The lowest energy per electron in the attractive Hubbard model on the square lattice

Spin-½ electrons move on an infinite two-dimensional lattice. The bond vectors, in the lattice basis, are (1,0), (0,1). Each site has four bonds.

  H = −Σ_bonds t T_ij + Σ_sites U d_i,

with T_ij = Σ_σ (c†_iσ c_jσ + h.c.), n_i = n_i↑ + n_i↓ and d_i = n_i↑ n_i↓. Here t = 1 and U = −6. What is the least x = x_c for which H + xN ≥ 0 at every electron number N? Then −x_c is the infimum of the energy per electron.

Bounds are rounded outwards (lower ones down, upper ones up), and Lanczos's values of Δ up; a tiny safety margin can shift even round values. Percentages come from the printed bounds.

A lower bound on x_c. A pair of energy Δ shows that x_c ≥ −Δ/2. The one-electron band is ε = −2 cos k₁ − 2 cos k₂. Apply c†_i↑ c†_i↓, summed over the cells R with phase exp(ik·R) at k = (0, 0), to the empty lattice. Lanczos's recursion from this state has the diagonal elements −6, 0, 0, 0, 0 and squared couplings 16, 20, 15.2, 1636/95. Two vectors give Δ = −3 − √(9 + 16) ≤ −8.0000, and further ones −8.5671, −8.7279 and −8.7876.
A larger basis has every configuration, up to translation, that H reaches in a few steps from a pair within one site. With 145 of them, the lowest Δ is about −8.823 at k = (0, 0), −8.070 at (0, π/2), −7.211 at (0, π), −8.107 at (π/3, π/3), −6.683 at (2π/3, 2π/3), −6.633 at (π, π/2) and −6.000 at (π, π). At k = (0, 0) the proved bounds are:
steps | configurations | x_c is at least
1 | 5 | 4.0000
2 | 13 | 4.2835
3 | 25 | 4.3676
4 | 41 | 4.3958
6 | 85 | 4.4097
9 | 181 | 4.4119
12 | 313 | 4.4120
One electron at k = (0, 0) has energy at most −4.0000, so x_c ≥ 4, which is no better.

An upper bound. Spread the terms of one cell of H + xN over equivalent places in a cluster operator h. The whole is then a positive sum of symmetric copies of h, so if the empty state is lowest in each, it is an exact ground state. The table has the least x for which this was proved, with each type of term's total shared equally and with the shares optimized. Sites are named by position, so 10 is the site at (1,0).
row | sites | bonds | equal weights | optimized | excess over 4.412 | seconds
(a) | 00 01 | 1 | 5.773 | 5.773 | 31% | <0.1
(b) | 00 01 10 | 2 | 5.731 | 5.373 | 22% | <0.1
(c) | 00 01 10 11 | 4 | 5.192 | 5.192 | 18% | <0.1
(d) | 00 01 02 11 | 3 | 5.974 | 5.149 | 17% | <0.1
(e) | 00 01 02 10 11 | 5 | 5.391 | 5.036 | 14% | <0.1
(f) | 01 10 11 12 21 | 4 | 6.272 | 5.001 | 13% | <0.1
(g) | 00 01 02 10 11 12 | 7 | 5.156 | 4.944 | 12% | 0.1
(h) | 01 02 10 11 12 21 | 6 | 5.659 | 4.919 | 11% | 0.2
(i) | 00 01 02 10 11 12 21 | 8 | 5.398 | 4.857 | 10% | 0.8
(j) | 01 02 10 11 12 13 21 22 | 9 | 5.593 | 4.797 | 8.7% | 3

Row (a), with sites numbered from 1 as listed, has bonds 12. At x = 5.78, take
  h = −2 T_12 − 6(d_1 + d_2)/2 + 5.78(n_1 + n_2)/2.
With 1, 2, … electrons the lowest levels are all positive: about 0.89, 0.008, 3.67, 5.56. So x_c ≤ 5.78. The table's 5.773 has a separate certificate, not shown, with less rounded coefficients.

Row (b) has bonds 12 13. At x = 5.38, take
  h = −2(T_12 + T_13)/2 − 4.372 d_1 − 1.628(d_2 + d_3)/2 + 3.375 n_1 + 2.005(n_2 + n_3)/2.
The levels are all positive: about 0.34, 0.005, 0.78, 1.08, 3.63, 4.76. So x_c ≤ 5.38. The table's 5.373 has a separate certificate.

Row (f) has bonds 13 23 34 35. At x = 5.01, take
  h = −2(T_13 + T_23 + T_34 + T_35)/4 − 2(d_1 + d_2 + d_4 + d_5)/4 − 4 d_3 + 2.008(n_1 + n_2 + n_4 + n_5)/4 + 3.002 n_3.
The levels are all positive: about 0.15, 0.004, 0.38, 0.43, 0.83, 0.87, 1.30, 1.33, 3.40, 4.02. So x_c ≤ 5.01. The table's 5.001 has a separate certificate.

Row (g) has bonds 12 14 23 25 36 45 56. At x = 4.95, take
  h = −1.228(T_12 + T_23 + T_45 + T_56)/4 − 0.141(T_14 + T_36)/2 − 0.631 T_25 − 1.525(d_1 + d_3 + d_4 + d_6)/4 − 4.475(d_2 + d_5)/2 + 1.496(n_1 + n_3 + n_4 + n_6)/4 + 3.454(n_2 + n_5)/2.
The levels are all positive: about 0.11, 0.002, 0.24, 0.26, 0.53, 0.57, 0.85, 0.94, 1.68, 1.89, 3.37, 3.90. So x_c ≤ 4.95. The table's 4.944 has a separate certificate.

Row (j) is best, and equal weights reach only 5.156. Result: 4.412 ≤ x_c ≤ 4.797. So no larger complex can lie more than 0.385 per electron below the best of the trial states. The upper bound comes from row (j), by a separate certificate that is not shown.